Size consistency of a 2-RDM bound: one C–C π bond and one empty orbital of lithium acetylide with its C2–C3–H angle at 180°, far from one C–C σ bond and one C–O π bond of pyruvic acid with its O3–C2–C4–O5 dihedral at 60°

A. Lithium acetylide (C₂HLi, SMILES [Li]C#C, with its heavy atoms numbered from the left), with its C2–C3–H angle set to 180°. Bond lengths in Å: C2–C3 1.21. We keep 2 electrons in 3 localized RHF/cc-pVDZ orbitals, and freeze the other 14. Filled in the mean field: 1 = π(C2–C3). Empty: 2 = p(Li), 3 = π*(C2–C3).

B. Pyruvic acid (C₃H₄O₃, SMILES CC(=O)C(=O)O, with its heavy atoms numbered from the left), turned about its C2–C4 bond so that the dihedral O3–C2–C4–O5 is 60° (from 143°). Bond lengths in Å: C2–C4 1.54; C4–O5 1.20. We keep 4 electrons in 4 localized RHF/6-31G orbitals, and freeze the other 42. Filled in the mean field: 4 = σ(C2–C4), 5 = π(C4–O5). Empty: 6 = π*(C4–O5), 7 = σ*(C2–C4).

H = Σ h_pq E_pq + ½ Σ (pq|rs)(E_pq E_rs − δ_qr E_ps), where E_pq = a_p†a_q + b_p†b_q, and a and b annihilate up and down electrons. Our bounds are for this finite model, defined by these rounded integrals, with h_pq = h_qp, (pq|rs) = (qp|rs) = (rs|pq) and all others zero. All energies are in millihartree.
h11 = −779, h22 = −251, h33 = −413, h44 = −2261, h55 = −1850, h66 = −1530, h77 = −1257, h12 = 51, h13 = 4, h23 = −52, h45 = −1, h46 = −1, h47 = 144, h56 = −72, h57 = −2, h67 = −2
(11|11) = 456, (11|22) = 177, (11|33) = 472, (22|22) = 211, (22|33) = 182, (33|33) = 521, (44|44) = 709, (44|55) = 352, (44|66) = 446, (44|77) = 637, (55|55) = 593, (55|66) = 512, (55|77) = 350, (66|66) = 551, (66|77) = 435, (77|77) = 623
(12|12) = 12, (13|13) = 129, (23|23) = 7, (45|45) = 12, (46|46) = 31, (47|47) = 154, (56|56) = 151, (57|57) = 9, (67|67) = 25
(11|12) = −51, (11|13) = −4, (11|23) = 2, (22|12) = 6, (22|13) = 25, (22|23) = −2, (33|12) = −55, (33|13) = 13, (33|23) = −2, (44|45) = 1, (44|46) = 1, (44|47) = −12, (44|56) = 95, (44|57) = 1, (55|47) = −70, (55|56) = −100, (55|57) = 1, (66|47) = −105, (66|56) = 19, (66|57) = 1, (77|45) = 1, (77|47) = 6, (77|56) = 82, (77|57) = 1
(12|13) = 5, (12|23) = 1, (13|23) = −26, (45|46) = 19, (45|57) = −9, (45|67) = −16, (46|57) = −15, (46|67) = −27, (47|56) = −34, (47|67) = −1, (57|67) = 13

A and B are so far apart that they don't interact, but we treat them as one system, with one electron added, so N = 7. Does the error of a lower bound add over the two, and how cheaply can we bound the energy E of the lowest doublet to within 0.1, using no density matrix that covers a whole molecule? The variational 2-RDM (two-electron reduced density matrix) lower bound, or bootstrap, is a semidefinite program. Its unknowns are the one- and two-body moments (expectation values), and it minimizes ⟨H⟩ under conditions that the true state meets. The moments that it finds, the minimizer, need not be those of any state. They can be taken real, and averaged over spin rotations, the changes of orbitals' signs that leave H unchanged and a common phase of A's orbitals. For an open shell, averaging over rotations makes the program smaller but the bound weaker. We start with the sum rules ⟨N⟩ = 7, ⟨E_pq N⟩ = 7⟨E_pq⟩ and ⟨S²⟩ = ¾, and with ⟨O†O⟩ ≥ 0 for every O that removes two electrons (the P condition), adds two (Q) or moves one (G). At each step we try further conditions, going on to larger ones, up to a limit, if none gains much. We shortlist them by their results, and from that list keep the cheapest that meets the target, or else the cheapest that gains at least half as much as the best.

For orbital 1, say, α1 = a1†a1, β1 = b1†b1, α1′ = 1 − α1, n1 = E11, m1 = 2 − n1, q1 = n1 − 1, S1 is its spin, and z1, s1 and d1 project on zero, single and double occupation. A configuration lists the number of electrons in each orbital. The upper bound comes from a trial state, here the lowest doublet eigenvector, at −6617.705. Its main configurations, with their weights rounded down, are 2102200 91.4%, 2102020 2.5%, 2012200 2.2%, 0122200 2.1%, 2100202 0.57%, 1112200 0.27%. Numbers are computed in floating point unless they are called proved. Proved bounds are rounded outwards. Unproved energies and gains can be off by 1 in their last digit, as we round them so that they add up. Working uses the printed numbers, an expectation value given without working uses the unrounded moments, and a 0 may be a small number rounded.

The best way to share the electrons is A with 3 electrons and spin ½, at −1041.74176, and B with 4 electrons and spin 0, at −5575.96365. On each alone, P, Q and G leave gaps of 0.080 and 1.672, which add up to 1.752. H has no terms that link A and B, so equally good minimizers can differ in the moments that do, and a difference or violation there may cost no energy.

Step 1. P, Q and G give −6621.594, which leaves a gap of 3.889. We show a few of the moments, rounded, in units of 10⁻⁴. We mostly pick ones that differ a lot from the trial state's, or that a test below depends on.
moment | meaning | trial state | minimizer
q2 | excess electrons in p(Li) of A | −237 | −645
s2 | p(Li) of A singly occupied | 9743 | 9319
m1n3 | holes in π(C2–C3) of A times electrons in π*(C2–C3) of A | 938 | 1002
m4n6 | holes in σ(C2–C4) of B times electrons in π*(C4–O5) of B | 34 | 201
m4n7 | holes in σ(C2–C4) of B times electrons in σ*(C2–C4) of B | 267 | 351
q2n3 | excess electrons in p(Li) of A times electrons in π*(C2–C3) of A | −259 | −360
E74² | a pair from σ(C2–C4) of B to σ*(C2–C4) of B | −1577 | −1718
Against the trial state, the minimizer changes the terms of H that move no electrons by +3.76. Among the others, it saves most on moving a pair from σ(C2–C4) of B to σ*(C2–C4) of B (−2.17), then two electrons from σ(C2–C4) of B and π(C4–O5) of B to π*(C4–O5) of B and σ*(C2–C4) of B (−2.10), then an electron from π(C2–C3) of A to p(Li) of A (−1.64).

From the trial state to the minimizer, A's mean number of electrons goes 3.0000 → 2.9591, its variance 0.0000 → 0.0105 and its squared spin 0.7500 → 0.6924. A's energy changes by −5.7125, and B's by +1.8231.

At each step we separately build a bound on each molecule's own energy, and may reserve a numbered test for one of them, even if other kinds of test promise more. To find the other numbered tests, we scan thousands of simple inequalities at the minimizer, and pick a few that it breaks, favouring short ones with a large estimated gain.

(1) An odd number of electrons in σ(C2–C4) of B, π*(C4–O5) of B and σ*(C2–C4) of B leaves a net spin. With Y = m4 − n6 − n7 + 1 and T = S4 − S6 − S7, Y + 2Tz is odd, so its square is at least 1, and averaging over rotations gives 3Y² + 4T² ≥ 3.
⟨Y²⟩ = ⟨1 + 3 m4 − n6 − n7 + 2 z4 + 2 d6 + 2 d7 − 2 m4n6 − 2 m4n7 + 2 n6n7⟩ = 10000 + 3(177) − 943 − 219 + 2(84) + 2(268) + 2(101) − 2(201) − 2(351) + 2(54) = 9279
⟨T²⟩ = ⟨¾ s4 + ¾ s6 + ¾ s7 − 2 S4·S6 − 2 S4·S7 + 2 S6·S7⟩ = ¾(9) + ¾(408) + ¾(17) − 2(16) − 2(−3) + 2(−36) = 227.5
⟨3Y² + 4T² − 3⟩ = 3(9279) + 4(227.5) − 30000 = −1253, which is impossible. The trial state gives 16.4.

(2) X = m1 − q2 − n3, or 3 less the electrons in molecule A, takes integer values, so X² ≥ X.
⟨X⟩ = ⟨m1 − q2 − n3⟩ = 545 − (−645) − 782 = 408
⟨X²⟩ = ⟨1 + m1 + n3 + 2 z1 − s2 + 2 d3 − 2 m1q2 − 2 m1n3 + 2 q2n3⟩ = 10000 + 545 + 782 + 2(263) − 9319 + 2(246) − 2(89) − 2(1002) + 2(−360) = 124
⟨½X(X − 1)⟩ = ½(124) − ½(408) = −142, which is impossible. The trial state gives 0.

(3) Let F be the part of H on molecule A.
Diagonalizing it for each number of electrons and spin that can occur there, and rounding down to eighths, shows that F is at least: (0, 0) 0, (1, ½) −784.125, (2, 0) −1123.25, (2, 1) −912.75, (3, ½) −1041.75, (3, 3/2) −760, (4, 0) −752.375, (4, 1) −487.125, (5, ½) 34.25, (6, 0) 1330.
With X = n1 + n2 + n3 − 3, it follows that F ≥ L = −1041.75 + 82 X. This is a subsystem constraint.
As plain numbers, the minimizer has ⟨F⟩ = −1047.45 and ⟨X⟩ = −0.0409, so ⟨F − L⟩ = −1047.45 + 1041.75 − 82(−0.0409) ≈ −2.35, which is impossible. The trial state gives 0.01.

Erdahl's T1 condition is ⟨O†O + OO†⟩ ≥ 0 for any sum O of products of three annihilators. The three-body terms cancel. T2 is like T1, but for products of a creator followed by two annihilators. T2′ extends T2 by letting each of its two squares add its own single annihilators, on any of the same orbitals, to O. Braces limit O to some orbitals. Three sets in braces give the orbitals for each of O's three factors. We can ask that a few orbitals have a positive reduced density matrix, with only the electron numbers and spins that the other orbitals can complete. Its higher moments are new unknowns, shared with any other condition on those orbitals.
A condition's cost is its number of Lagrange multipliers: one for an equation or inequality, and r(r + 1)/2 for each spin block with r rows, which makes 3724 for P, Q and G. Its least eigenvalue is that of its matrix at the current minimizer, in the moments' units, with a row for each distinct product of operators. Its gain is the rise in the bound when we add it and solve again. A density matrix has a row for each allowed state. Higher moments are chosen to make the least eigenvalue as large as possible, even where kept conditions share them.
We usually include T1 or T2 on one whole molecule, drawn at random. To search for good orbitals for another condition, we estimate the gains of many choices, solve with up to three of the most promising, and list the best. Other candidates may just take the orbitals of a numbered test. In all we solve with 13 conditions, and list 8.
condition | cost | least eigenvalue | gain
(1) alone | 1 | – | 0.954
(3) alone | 1 | – | 1.618
(2) for every choice of orbitals | 35 | – | 1.609
T1 on {1,2,3} | 37 | −81 | 1.757
density matrix of {4,6,7} | 105 | −3.7 | 1.770
density matrices of {1,2,4}, {1,2,6} and {4,5,7} | 315 | −5.0 | 1.760
T2 on {1,2,3} | 423 | −80 | 0.660
T2′ on {4,5}†{6,7}{4,5,6,7} | 583 | −38 | 1.806
We keep (3) alone, and the gap falls to 2.271.

Step 2.
moment | meaning | trial state | minimizer
d7 | σ*(C2–C4) of B doubly occupied | 63 | 84
m1n6 | holes in π(C2–C3) of A times electrons in π*(C4–O5) of B | 29 | 417
m4m5 | holes in σ(C2–C4) of B times holes in π(C4–O5) of B | 25 | 97
m4n6 | holes in σ(C2–C4) of B times electrons in π*(C4–O5) of B | 34 | 116
E31² | a pair from π(C2–C3) of A to π*(C2–C3) of A | −2890 | −3131

A's mean number of electrons goes 3.0000 → 2.9900, its variance 0.0000 → 0.0016 and its squared spin 0.7500 → 0.7301. A's energy changes by −0.827, and B's by −1.444.

(4) This tests the amplitude for moving two electrons from σ(C2–C4) of B and π*(C4–O5) of B to π(C4–O5) of B and σ*(C2–C4) of B with the T2 operators u = E54a7, v = E67a7 and w = E45a7, writing (u,v) for ⟨u†v + vu†⟩.
(u,u) = ⟨m4 − ½ m4m5 − ½ m4n7 + ½ m5n7 − 2 S4·S5⟩ = 165 − ½(97) − ½(326) + ½(48) − 2(−6) = −10.5, which is already impossible
(v,v) = ⟨½ n6 + d7 − ½ n6n7⟩ = ½(674) + 84 − ½(35) = 403.5
(w,w) = ⟨m5 − ½ m4m5 + ½ m4n7 − ½ m5n7 − 2 S4·S5⟩ = 588 − ½(97) + ½(326) − ½(48) − 2(−6) = 690.5
(u,v) = ⟨½ E54E76⟩ = ½(261) = 130.5
(u,w) = ⟨E54²⟩ = 71
(v,w) = ⟨½ E45E76⟩ = ½(1) = 0.5
For O = 9u − 3v − w, (O,O) = 81(−10.5) + 9(403.5) + 690.5 − 54(130.5) − 18(71) + 6(0.5) = −4850.5, which is impossible. The trial state gives 713.

(5) W = 2 S6·S7 + S4·S7 vanishes unless σ*(C2–C4) of B has an unpaired electron. If only orbital 6 has one too, W ≥ −3/2, and if only 4 has, W ≥ −¾. If both have, W is ¾ in the quartet and −¾ ± ½√3 in the doublets. So, rounding down, W ≥ −(13/8) s7.
⟨(13/8) s7 + 2 S6·S7 + S4·S7⟩ = (13/8)(12) + 2(−24) + (−3) = −31.5, which is impossible. The trial state gives 0.8.

(6) An odd number of electrons in σ(C2–C4) of B, π*(C4–O5) of B and σ*(C2–C4) of B leaves a net spin. With Y = m4 − n6 − n7 + 1 and T = S4 + S6 + S7, Y + 2Tz is odd, so 3Y² + 4T² ≥ 3.
⟨Y²⟩ = ⟨1 + 3 m4 − n6 − n7 + 2 z4 + 2 d6 + 2 d7 − 2 m4n6 − 2 m4n7 + 2 n6n7⟩ = 10000 + 3(165) − 674 − 179 + 2(79) + 2(278) + 2(84) − 2(116) − 2(326) + 2(35) = 9710
⟨T²⟩ = ⟨¾ s4 + ¾ s6 + ¾ s7 + 2 S4·S6 + 2 S4·S7 + 2 S6·S7⟩ = ¾(7) + ¾(118) + ¾(12) + 2(8) + 2(−3) + 2(−24) ≈ 65
⟨3Y² + 4T² − 3⟩ = 3(9710) + 4(65) − 30000 = −610, which is impossible. The trial state gives 0.

Doublet or quartet limits O to that spin.
We solve with 17 conditions, and list 10.
condition | cost | least eigenvalue | gain
(6) for every choice of orbitals | 35 | – | 0.424
T1 on {4,6,7} | 37 | −32 | 0.636
density matrix of {4,6,7} | 105 | −2.0 | 1.201
T2 on {4,5,6}†{7}{4,5,7} | 141 | −29 | 0.703
(5) for every choice of orbitals | 210 | – | 0.187
density matrices of {4,5,7}, {4,6,7} and {5,6,7} | 315 | −2.0 | 1.974
doublet T2 on {4,5}†{4,6,7}{5,6,7} | 406 | −28 | 1.209
T2 on {4,5,7} | 423 | −22 | 0.601
T2′ on {4,5,7}†{4,5}{6,7} | 606 | −28 | 1.687
T2 on {4,5,6,7} | 2380 | −44 | 2.024
We keep the density matrix of {4,6,7}, and the gap falls to 1.070.

Step 3.
moment | meaning | trial state | minimizer
d6 | π*(C4–O5) of B doubly occupied | 268 | 271
m1n6 | holes in π(C2–C3) of A times electrons in π*(C4–O5) of B | 29 | 381
m5n6 | holes in π(C4–O5) of B times electrons in π*(C4–O5) of B | 1105 | 1141
n3n6 | electrons in π*(C2–C3) of A times electrons in π*(C4–O5) of B | 42 | 429
E31² | a pair from π(C2–C3) of A to π*(C2–C3) of A | −2890 | −3088

A's mean number of electrons goes 3.0000 → 2.9936, its variance 0.0000 → 0.0006 and its squared spin 0.7500 → 0.7311. A's energy changes by −0.530, and B's by −0.540.

(7) X = n6 − m5, the electrons in π(C4–O5) of B and π*(C4–O5) of B less 2, takes integer values, so X² ≥ X.
⟨X⟩ = ⟨n6 − m5⟩ = 645 − 584 = 61
⟨X²⟩ = ⟨m5 + n6 + 2 z5 + 2 d6 − 2 m5n6⟩ = 584 + 645 + 2(271) + 2(271) − 2(1141) = 31
⟨½X(X − 1)⟩ = ½(31) − ½(61) = −15, which is impossible. The trial state gives 2.6. Mixing in 15/17.6 ≈ 85% of the trial state would repair it, so alone it can close at most that much of the gap.

We solve with 12 conditions, and list 8.
condition | cost | least eigenvalue | gain
(7) alone | 1 | – | 0.222
(7) for every choice of orbitals | 21 | – | 0.222
T1 on {5,6,7} | 37 | −18 | 0.408
density matrices of {4,5,6}, {4,5,7} and {5,6,7} | 315 | −1.2 | 0.812
T2 on {1,2,3} | 423 | −41 | 0.000
T2 on {4,5,6} | 423 | −9.4 | 0.271
doublet T2 on {4,6,7}†{5,6}{4,5,6,7} | 666 | −23 | 0.768
T2 on {4,5,6,7} | 2380 | −26 | 0.903
We keep the density matrices of {4,5,6}, {4,5,7} and {5,6,7}, and the gap falls to 0.258.

Step 4. The unit is now 10⁻⁵.
moment | meaning | trial state | minimizer
m1m5 | holes in π(C2–C3) of A times holes in π(C4–O5) of B | 283 | 3453
m1n3 | holes in π(C2–C3) of A times electrons in π*(C2–C3) of A | 9382 | 9909
m1n6 | holes in π(C2–C3) of A times electrons in π*(C4–O5) of B | 285 | 3550
m5n7 | holes in π(C4–O5) of B times electrons in σ*(C2–C4) of B | 249 | 372
E31² | a pair from π(C2–C3) of A to π*(C2–C3) of A | −28898 | −29550
Against the trial state, the minimizer changes the terms of H that move no electrons by +2.104. Among the others, it saves most on moving a pair from π(C2–C3) of A to π*(C2–C3) of A (−0.841), then an electron from π(C2–C3) of A to p(Li) of A (−0.480), then a pair from σ(C2–C4) of B to σ*(C2–C4) of B (−0.349).

A's mean number of electrons goes 3.0000 → 2.9999, its variance 0.0000 → 0.0000 and its squared spin 0.7500 → 0.7418. A's energy changes by −0.014, and B's by −0.244.

(8) An odd number of electrons in molecule A leaves a net spin. With Y = m1 − q2 − n3 and T = S1 + S2 + S3, Y + 2Tz is odd, so 3Y² + 4T² ≥ 3.
⟨Y²⟩ = ⟨1 + m1 + n3 + 2 z1 − s2 + 2 d3 − 2 m1q2 − 2 m1n3 + 2 q2n3⟩ = 3
⟨T²⟩ = ⟨¾ s1 + ¾ s2 + ¾ s3 + 2 S1·S2 + 2 S1·S3 + 2 S2·S3⟩ = 74183
⟨3Y² + 4T² − 3⟩ = 3(3) + 4(74183) − 300000 = −3259, which is impossible. The trial state gives 0.

(9) This tests the amplitude for moving two electrons from σ(C2–C4) of B and π*(C4–O5) of B to π(C4–O5) of B and σ*(C2–C4) of B with the T1 operators u = a5a6b7 and v = a4a6b6.
(u,u) = ⟨α5α6β7 + α5′α6′β7′⟩ = ⟨½ m5 − ¼ m5n6 − ¼ m5n7 + ¼ n6n7 + ⅓ S5·S6 − ⅓ S5·S7 − ⅓ S6·S7⟩ = ½(5763) − ¼(11158) − ¼(372) + ¼(374) + ⅓(−212) − ⅓(17) − ⅓(−76) = 41.5
(v,v) = ⟨α4α6β6 + α4′α6′β6′⟩ = ⟨½ m4 + d6 − ½ m4n6⟩ = ½(1500) + 2723 − ½(467) = 3239.5
(u,v) = ⟨a5†b7†b6a4⟩ = ⟨⅓ E54E76 + ⅙ E74E56⟩ = ⅓(1925) + ⅙(−1356) ≈ 416
For O = 8u − v, (O,O) = 64(41.5) + 3239.5 − 16(416) = −760.5, which is impossible. The trial state gives 425.

We solve with 11 conditions, and list 6.
condition | cost | least eigenvalue | gain
(9) with any coefficients | 3 | −12 | 0.034
(8) for every choice of orbitals | 35 | – | 0.000
T2′ on {4,7}†{7}{5,6} | 146 | −58 | 0.070
density matrices of {1,2,6}, {1,5,6} and {2,5,6} | 315 | −46 | 0.000
T2 on {1,2,3} | 423 | −219 | 0.003
doublet T2 on {5,6,7}†{4,7}{4,5,6,7} | 666 | −98 | 0.213
We keep doublet T2 on {5,6,7}†{4,7}{4,5,6,7}, and the gap falls to 0.045.

In place of our additions, the density matrices of {1,2,3} and {4,5,6,7} would treat each molecule exactly, cost 1048 and leave 0.000. Since H conserves A's number of electrons, we could also fix it with further sum rules, and take the least of the bounds for all possible numbers. For those nearest the trial state's, P, Q and G alone then give −6485.180 for 2, −6619.640 for 3 and −5765.334 for 4.

Our four additions cost 1087, and meet the target. Leaving out each addition in turn would lose 0.309, 0.115, 0.533 and 0.213. For comparison, P, Q and G would leave 0.092 with all of T1 at a cost of 6958, or 0.145 with all of T2′ at a cost of 74781.

For the member of the multiplet with Sz = S, which S₊ annihilates, instead of the average over rotations, P, Q and G alone would cost 10675 and leave an energy gap of 2.448.

For the conditions that we kept, the Lagrange multipliers write H as a constant plus terms with nonnegative expectation values (a sum-of-squares certificate, too long to print). Rounding them and the trial state, checking in exact arithmetic and rounding the result outwards proves −6617.751 ≤ E ≤ −6617.705.
Evaluating the certificate in the trial state shows where the remaining gap is, rounded so as to add up: 0.001 in Q, 0.025 in G, 0.008 in (3), 0.002 in the density matrix of {4,6,7}, 0.004 in the density matrices of {4,5,6}, {4,5,7} and {5,6,7} and 0.005 in doublet T2 on {5,6,7}†{4,7}{4,5,6,7}. The other condition has under 0.001.